Replacing the long-range repulsion in an acyclic C₁₂H₁₄ hydrocarbon by a short-range lower bound

The molecule is C₁₂H₁₄, with the SMILES C=CC=CC=C(C=C)C=CC=C. Its 12 carbons, numbered in that order, have one π orbital each, and the 11 bonds are 1–2–…–8, 9–10–11–12 and 6–9. The Hamiltonian is H = −t Σ hᵢⱼ + U Σ nᵢ↑nᵢ↓ + Σ Vᵢⱼ(nᵢ − 1)(nⱼ − 1), where hᵢⱼ = Σσ (c†ᵢσ cⱼσ + h.c.) hops along a bond. Here t = 2.4 eV and U = 11.13 eV. The geometry is idealized as flat, with bonds of 1.4 Å and 120° angles; 1–2–3–4, 2–3–4–5, 3–4–5–6, 4–5–6–7, 9–6–7–8, 5–6–9–10, 6–9–10–11 and 9–10–11–12 are trans. The last sum has each pair of atoms once. At r Å apart, Vᵢⱼ is the Mataga–Nishimoto form U/(1 + Ur/14.4) rounded to 0.01 eV, which at the shortest distances gives 5.35 eV at 1.40 Å, 3.87 eV at 2.425 Å and 3.52 eV at 2.80 Å.

E₀ is the lowest energy of this finite Pariser–Parr–Pople model with 12 π electrons. How much of the repulsion can a short-range model keep, while staying below it as an operator?

Bounds are rounded outwards (lower ones down, upper ones up), and the uniform repulsion W is rounded down. Errors come from the printed numbers.

Up to one-body terms the repulsion is ½Σᵢⱼ Vᵢⱼnᵢnⱼ, with Vᵢᵢ = U. Some of its rows are:
atom 1: 11.13, 5.35, 3.87, 2.88, 2.34, 1.95, 1.68, 1.65, 1.87, 1.58, 1.49, 1.30
atom 2: 5.35, 11.13, 5.35, 3.87, 2.88, 2.34, 1.95, 1.87, 2.27, 1.87, 1.74, 1.49
atom 3: 3.87, 5.35, 11.13, 5.35, 3.87, 2.88, 2.34, 2.27, 2.62, 2.09, 1.87, 1.58
atom 4: 2.88, 3.87, 5.35, 11.13, 5.35, 3.87, 2.88, 2.62, 3.52, 2.62, 2.27, 1.87
atom 5: 2.34, 2.88, 3.87, 5.35, 11.13, 5.35, 3.87, 3.52, 3.87, 2.88, 2.34, 1.95
atom 6: 1.95, 2.34, 2.88, 3.87, 5.35, 11.13, 5.35, 3.87, 5.35, 3.87, 2.88, 2.34

Put xᵢ = nᵢ − 1, so that Σxᵢ = 0; all eigenvalues below are on such neutral vectors. If V − W is positive semidefinite on them, dropping ½x·(V − W)x can only lower the energy. This is Onsager's argument, and it leaves the repulsion W and a one-body potential. The simpler model's ground state, tried in the full H, also gives an upper bound. A uniform on-site W can be as large as V's least eigenvalue, 4.623 eV, whose charge pattern is (0.002, 0.03, −0.10, 0.25, −0.39, 0.62, −0.37, 0.17, −0.40, 0.25, −0.10, 0.03). With W = 4.62 eV, the dropped term's mean in H's numerical ground state is spread over V's eigenvectors as follows.

eigenvalue v | ⟨x²⟩ along it | ½(v − 4.62)⟨x²⟩
4.623 | 0.5411 | 0.001
5.043 | 0.4952 | 0.105
5.116 | 0.4782 | 0.119
5.434 | 0.4288 | 0.175
5.674 | 0.4292 | 0.226
6.153 | 0.3937 | 0.302
6.977 | 0.2454 | 0.289
8.542 | 0.1594 | 0.313
9.994 | 0.1070 | 0.288
13.748 | 0.0567 | 0.259
17.349 | 0.0330 | 0.210

A small semidefinite program then chooses, for each of three ranges, a W that is positive semidefinite on neutral vectors and makes that mean nearly least, and V − W ⪰ 0 is checked exactly after rounding. The table has each entry where some W isn't 0.

atom or pair | V | W on-site | W up to one bond | W up to two bonds
1 | 11.13 | 7.33 | 7.35 | 8.99
2 | 11.13 | 3.58 | 6.33 | 8.11
3 | 11.13 | 5.82 | 5.62 | 7.64
4 | 11.13 | 3.94 | 5.80 | 6.32
5 | 11.13 | 5.38 | 6.10 | 6.73
6 | 11.13 | 3.71 | 5.79 | 6.92
7 | 11.13 | 4.44 | 6.53 | 6.68
8 | 11.13 | 5.92 | 7.70 | 7.33
9 | 11.13 | 5.04 | 5.57 | 6.15
10 | 11.13 | 4.89 | 5.70 | 6.86
11 | 11.13 | 4.14 | 6.47 | 7.98
12 | 11.13 | 6.80 | 7.58 | 9.05
1–2 | 5.35 | 0 | 1.28 | 2.87
2–3 | 5.35 | 0 | 0.57 | 2.21
3–4 | 5.35 | 0 | 0.47 | 1.41
4–5 | 5.35 | 0 | 0.70 | 1.18
5–6 | 5.35 | 0 | 0.68 | 1.32
6–7 | 5.35 | 0 | 0.69 | 1.41
6–9 | 5.35 | 0 | 0.55 | 1.13
7–8 | 5.35 | 0 | 1.50 | 1.45
9–10 | 5.35 | 0 | 0.43 | 0.94
10–11 | 5.35 | 0 | 0.61 | 1.90
11–12 | 5.35 | 0 | 1.43 | 2.82
1–3 | 3.87 | 0 | 0 | 1.24
2–4 | 3.87 | 0 | 0 | 0.36
3–5 | 3.87 | 0 | 0 | 0.48
4–6 | 3.87 | 0 | 0 | 0.20
5–7 | 3.87 | 0 | 0 | 0.10
5–9 | 3.87 | 0 | 0 | 0.24
6–8 | 3.87 | 0 | 0 | 0.47
6–10 | 3.87 | 0 | 0 | 0.27
7–9 | 3.87 | 0 | 0 | 0.06
9–11 | 3.87 | 0 | 0 | 0.26
10–12 | 3.87 | 0 | 0 | 1.08

Each interacting model's energy is certified by Barta's inequality in Lieb's cone of spin-reflection-positive states, in about 4.7 s. The best determinant found, which breaks spin symmetry with |n↑ − n↓| up to 0.70, gives −18.038 eV, which is 2.600 eV above the last row's upper bound. Errors are measured from that bound, as shares of this correlation energy.

W | largest eigenvalue of V − W | dropped term's mean in H's state | Σ⟨nᵢ↑nᵢ↓⟩ in the simpler model | E₀ ≥ | E₀ ≤ | lower bound's error
none (Hartree) | 17.35 | 10.064 | 3.00 | −34.827 | −16.203 | 546%
uniform on-site | 12.73 | 2.287 | 2.01 | −23.270 | −20.190 | 101%
on-site | 12.30 | 1.688 | 1.90 | −22.581 | −20.309 | 75%
up to one bond | 9.70 | 0.814 | 1.80 | −21.530 | −20.544 | 34%
up to two bonds | 5.68 | 0.459 | 1.74 | −21.121 | −20.612 | 19%
all of V | 0.00 | 0.000 | 1.68 | −20.639 | −20.638 | –

Cutting V off in the fluctuations x, while keeping the one-body potential, isn't safe. Taking U alone or U and the bonds' Vᵢⱼ as W leaves least eigenvalues of −6.51 and −7.64 eV in V − W, and gives energies of about −14.040 and −20.732 eV, the first of which is above E₀.